Contact wells on a line

(a) A particle on the line has H = −d²/dx² − Σgᵢδ(x − xᵢ) (ħ²/2m = 1), with g = (1, 1/2) at the points 0, 2. Enclose the lowest energy E₀.
(b) As in (a), with g = (1, 1).
(c) As in (a), with g = (1, 3/2).

Bounds are rounded outwards (lower ones down, upper ones up). Gaps and percentages come from the rounded numbers as printed.

(a) At fixed values v on the wells, the least ∫(ψ′² + κ²ψ²) is κv·Mv. A stretch of length L adds coth κL to M's diagonal at both ends and −1/sinh κL between them, and a half-line adds 1. So E₀ ≥ −κ² exactly when κM − diag g ≥ 0, and as no off-diagonal entry is positive it is enough that κ(Mv)ᵢ ≥ gᵢvᵢ for one positive v. Rational e^κ makes M rational.

κ = ln(7/4) gives (coth, 1/sinh) = (2657/2145, 1568/2145) for L = 2. With v = (5, 3),
  (19306/2145) ln(7/4) ≥ 5, as (Mv)₁ = 4802/429 − 1568/715 = 19306/2145
  (6566/2145) ln(7/4) ≥ 3/2, as (Mv)₂ = −1568/429 + 4802/715 = 6566/2145
so E₀ ≥ −ln²(7/4) > −0.314.

κ = ln(5/3) gives (coth, 1/sinh) = (353/272, 225/272) for L = 2. Then v = (2, 1) has Mv = (1025/272, 175/272), and κv·Mv = (1025/136 + 175/272) ln(5/3) < 4 + 1/2 = Σgv². So E₀ ≤ −ln²(5/3) < −0.260.

So −0.314 ≤ E₀ ≤ −0.260, a gap of 18% of |E₀|. Numerically (uncertified) E₀ ≈ −0.2994. On the same scale the lower bound misses it by 4.9%, and the upper by 13%.

(b) κ = ln 2 gives (coth, 1/sinh) = (17/15, 8/15) for L = 2. With v = (1, 1),
  (8/5) ln 2 ≥ 1, as (Mv)₁ = 32/15 − 8/15 = 8/5
  (8/5) ln 2 ≥ 1, as (Mv)₂ = −8/15 + 32/15 = 8/5
so E₀ ≥ −ln²2 > −0.481.

κ = ln(9/5) gives (coth, 1/sinh) = (3593/2968, 2025/2968) for L = 2. Then v = (1, 1) has Mv = (81/53, 81/53), and κv·Mv = (81/53 + 81/53) ln(9/5) < 1 + 1 = Σgv². So E₀ ≤ −ln²(9/5) < −0.345.

So −0.481 ≤ E₀ ≤ −0.345, a gap of 33% of |E₀|. Numerically (uncertified) E₀ ≈ −0.4086. On the same scale the lower bound misses it by 18%, and the upper by 16%.

(c) κ = ln(9/4) gives (coth, 1/sinh) = (6817/6305, 2592/6305) for L = 2. With v = (1, 2),
  (7938/6305) ln(9/4) ≥ 1, as (Mv)₁ = 13122/6305 − 5184/6305 = 7938/6305
  (23652/6305) ln(9/4) ≥ 3, as (Mv)₂ = −2592/6305 + 26244/6305 = 23652/6305
so E₀ ≥ −ln²(9/4) > −0.658.

κ = ln(11/5) gives (coth, 1/sinh) = (7633/7008, 3025/7008) for L = 2. Then v = (1, 2) has Mv = (8591/7008, 26257/7008), and κv·Mv = (8591/7008 + 26257/3504) ln(11/5) < 1 + 6 = Σgv². So E₀ ≤ −ln²(11/5) < −0.621.

So −0.658 ≤ E₀ ≤ −0.621, a gap of 5.8% of |E₀|. Numerically (uncertified) E₀ ≈ −0.6411. On the same scale the lower bound misses it by 2.6%, and the upper by 3.1%.